A particle in a wavy disc with the harmonics 2 and 6

A hard wall follows (1.5ρ cos t, ρ sin t), with ρ = 1 + 0.1 cos 2t − 0.05 cos 6t. Bound the lowest eigenvalue λ of the continuum −∇² inside.

Bounds, including those on the sums u and v, are rounded outwards (lower ones down, upper ones up). Percentages come from the printed bounds.

The area is 1.509375π, so Faber–Krahn gives λ ≥ 3.831. In polar coordinates, these two sums solve −∇²ψ = k²ψ exactly, for k = 2.09 and 2.19:

u = J₀(2.09r) + 0.79 J₂(2.09r) cos 2θ + 1.1 J₄(2.09r) cos 4θ − 12 J₆(2.09r) cos 6θ
v = J₀(2.19r) + 0.71 J₂(2.19r) cos 2θ + 0.9 J₄(2.19r) cos 4θ − 6.3 J₆(2.19r) cos 6θ

Along the part of the wall that symmetry doesn't repeat, with each term rounded to four decimals and left out if that gives zero:

t | r, θ | u on the wall | v on the wall
0° | 1.575, 0.0° | −0.3425 + 0.3781 + 0.1904 − 0.2228 = 0.0032 | −0.3726 + 0.3299 + 0.1770 − 0.1487 = −0.0144
7.5° | 1.584, 5.0° | −0.3467 + 0.3713 + 0.1818 − 0.1987 = 0.0077 | −0.3758 + 0.3232 + 0.1689 − 0.1326 = −0.0163
15° | 1.599, 10.1° | −0.3533 + 0.3519 + 0.1510 − 0.1177 = 0.0319 | −0.3805 + 0.3053 + 0.1401 − 0.0785 = −0.0136
22.5° | 1.590, 15.4° | −0.3494 + 0.3230 + 0.0925 + 0.0107 = 0.0768 | −0.3777 + 0.2808 + 0.0859 + 0.0071 = −0.0039
30° | 1.531, 21.1° | −0.3202 + 0.2834 + 0.0177 + 0.1139 = 0.0948 | −0.3554 + 0.2497 + 0.0165 + 0.0762 = −0.0130
37.5° | 1.419, 27.1° | −0.2479 + 0.2244 − 0.0442 + 0.1225 = 0.0548 | −0.2941 + 0.2020 − 0.0416 + 0.0824 = −0.0513
45° | 1.275, 33.7° | −0.1265 + 0.1416 − 0.0705 + 0.0667 = 0.0113 | −0.1816 + 0.1303 − 0.0670 + 0.0452 = −0.0731
52.5° | 1.136, 41.0° | 0.0165 + 0.0471 − 0.0654 + 0.0155 = 0.0137 | −0.0418 + 0.0441 − 0.0627 + 0.0106 = −0.0498
60° | 1.031, 49.1° | 0.1355 − 0.0436 − 0.0468 − 0.0092 = 0.0359 | 0.0783 − 0.0412 − 0.0450 − 0.0063 = −0.0142
67.5° | 0.972, 58.1° | 0.2054 − 0.1260 − 0.0241 − 0.0155 = 0.0398 | 0.1500 − 0.1198 − 0.0232 − 0.0106 = −0.0036
75° | 0.951, 68.1° | 0.2312 − 0.1996 + 0.0015 − 0.0092 = 0.0239 | 0.1766 − 0.1901 + 0.0015 − 0.0063 = −0.0183
82.5° | 0.949, 78.8° | 0.2338 − 0.2550 + 0.0258 + 0.0054 = 0.0100 | 0.1793 − 0.2429 + 0.0249 + 0.0037 = −0.0350
90° | 0.950, 90.0° | 0.2323 − 0.2762 + 0.0364 + 0.0138 = 0.0063 | 0.1777 − 0.2630 + 0.0352 + 0.0095 = −0.0406

A fine grid with a bound on the second derivative proves u ≥ 0.0031 and v ≤ −0.0029 on the whole wall. As v(0) = 1, a nodal domain of v lies inside, so λ ≤ 2.19² = 4.7961. If u were negative somewhere inside, that nodal domain would have the level 2.09², and so by Faber–Krahn an area of at least 1.323π. For r ≤ 0.45, |Jₘ(x)| ≤ (x/2)ᵐ/m! gives u ≥ J₀(0.9405) − 0.090 > 0. The remaining area 1.306875π is too small. So u is positive, and by Barta λ ≥ 2.09² = 4.3681. Linear programs for the coefficients, which must leave a margin for the gaps in the grid, give:

highest order | lower | upper | gap/upper | time
0 | 2.25 | 6.43 | 65% | 0.2 s
2 | 4.08 | 5.03 | 19% | 0.4 s
4 | 4.11 | 5.00 | 18% | 0.4 s
8 | 4.49 | 4.66 | 3.6% | 0.6 s
14 | 4.541 | 4.605 | 1.4% | 0.8 s
22 | 4.561 | 4.586 | 0.55% | 1.2 s
34 | 4.562 | 4.585 | 0.50% | 1.4 s

The best lower bound, 4.562, beats Faber–Krahn by 19%.